Closed-form bounds for a C₂₂H₁₆ non-Kekulé diradical with four hexagons in the Hubbard model

The molecule is C₂₂H₁₆, with the SMILES [CH](C=Cc1ccccc1)c1cc2c3c(cccc3c1)C=C[CH]2. Its 22 carbons, numbered in that order, have one π orbital each, and the 25 bonds are 1–2–…–9, 10–11–…–19, 20–21–22, 1–10, 4–9, 10–19, 12–22, 13–18 and 14–20. The Hamiltonian is H = −t Σ hᵢⱼ + U Σ nᵢ↑nᵢ↓, where hᵢⱼ = Σσ (c†ᵢσ cⱼσ + h.c.) hops along a bond. Here t = 1 and U = 2.4, so energies are in units of t.

We bracket E₀, the lowest energy of this finite lattice model with 22 π electrons, from the bond graph and its spectrum. Working figures are rounded, while bounds come from interval arithmetic.

Bounds are rounded outwards (lower ones down, upper ones up), and working figures to the nearest. Gaps and percentages come from the printed bounds.

The graph is bipartite, with the 12 atoms 1, 3, 5, 7, 9, 11, 13, 15, 17, 19, 20 and 22 on one sublattice and 10 on the other, so by Lieb's theorem the ground state has spin 1. Its adjacency matrix A has two zero eigenvalues, and the others are ±x, where y = x² solves y¹⁰ − 25y⁹ + 266y⁸ − … + 750 = 0. So x = 2.4735, 2.1586, 1.9198, 1.7321, 1.5310, 1.2363, 1 (three times) and 0.8149. Dropping the repulsion gives E₀ ≥ −2Σx ≥ −29.733.

Langer and Mattis's bound splits H − 13.2 by spin, into two copies of Tσ + 0.6Σsᵢ(nᵢσ − ½), where Tσ is one spin's hopping and sᵢ = 2nᵢ,−σ − 1 = ±1 is conserved. With s the diagonal matrix of those signs, each is at least −½tr√(A² + 0.36 − 0.6(As + sA)). Changing sign on one sublattice reverses only the last term, so by concavity it can be dropped:
E₀ ≥ 13.2 − tr√(A² + 0.36) ≈ 13.2 − 2(2.5452 + 2.2404 + 2.0114 + 1.8331 + 1.6444 + 1.3742 + 3×1.1662 + 1.0120) − 2×0.6 = −20.3186, and the certified bound is E₀ ≥ −20.319.

Counting closed walks avoids the eigenvalues. From tr A² = 50, Jensen's inequality gives E₀ ≥ 13.2 − 22√(25/11 + 0.36) ≥ −22.497. The graph has 25 bonds, 34 two-bond paths, 46 three-bond paths, six three-armed stars and four 6-cycles, so tr A⁴ = 2×25 + 4×34 = 186 and tr A⁶ = 2×25 + 12×34 + 6×46 + 12×6 + 12×4 = 854. The Gauss rule with these moments of y = x² has nodes at the roots of 199y² − 1186y + 1013, 1.0333 and 4.9265, with weights 14.9961 and 7.0039. It can only overestimate √(y + 0.36), whose fourth derivative is negative, so E₀ ≥ −20.605, which recovers 87% of the 2.178 that Jensen lost.

For upper bounds, let the two spins fill the negative levels of −A with opposite staggered potentials ±Δ. At Δ = 0.5, with ω = √(x² + Δ²), each eigenvalue ±x contributes −x²/ω to the hopping energy and Δ/ω to the total staggered moment.

x | eigenvalues | ω | x²/ω | Δ/ω
2.4735 | 2 | 2.5235 | 2.4245 | 0.1981
2.1586 | 2 | 2.2158 | 2.1029 | 0.2257
1.9198 | 2 | 1.9838 | 1.8579 | 0.2520
1.7321 | 2 | 1.8028 | 1.6642 | 0.2773
1.5310 | 2 | 1.6106 | 1.4553 | 0.3104
1.2363 | 2 | 1.3336 | 1.1461 | 0.3749
1.0000 | 6 | 1.1180 | 0.8945 | 0.4472
0.8149 | 2 | 0.9561 | 0.6946 | 0.5230
0.0000 | 2 | 0.5000 | 0.0000 | 1.0000

The hopping energy is −28.0580, and the moment per atom is m = 0.40936. Each atom's double occupancy is (1 − mᵢ²)/4, and uneven moments only lower the total, so this spin-density wave's repulsion is at most 13.2(1 − m²) ≈ 10.9880, and E₀ ≤ −17.069. A self-consistent unrestricted determinant reaches −17.145, with |n↑ − n↓| = 0.54 (1, 3), 0.50 (11, 19), 0.43 (15, 17, 20, 22), 0.42 (2), 0.36 (5, 9), 0.35 (16, 21), 0.33 (7), 0.31 (6, 8, 10), 0.27 (4, 12, 18) and 0.26 (13, 14) on the atoms in brackets.

A product of singlets puts the six-electron ground state on the hexagons {4, 5, 6, 7, 8, 9} and {10, 11, 12, 13, 18, 19} (at most −4.9928 each) and the two-electron one on 2–3, 14–20, 16–17 and 21–22 (1.2 − √5.44 = −1.1324 each), and leaves one electron on each of atoms 1 and 15. The other nine bonds average to zero, so E₀ ≤ −14.515.

With the unrestricted determinant, −20.319 ≤ E₀ ≤ −17.145, a gap of 19% of that state's binding energy from separate atoms. The ground state is also a trial state at any other U′, with energy E₀ + (U′ − 2.4)D, where D = Σ⟨nᵢ↑nᵢ↓⟩. Langer and Mattis's bound is −29.733 at U′ = 0 and −11.628 at U′ = 7, so (−11.628 + 17.145)/4.6 ≤ D ≤ (−17.145 + 29.733)/2.4. The mean double occupancy D/22 therefore lies between 0.054 and 0.239.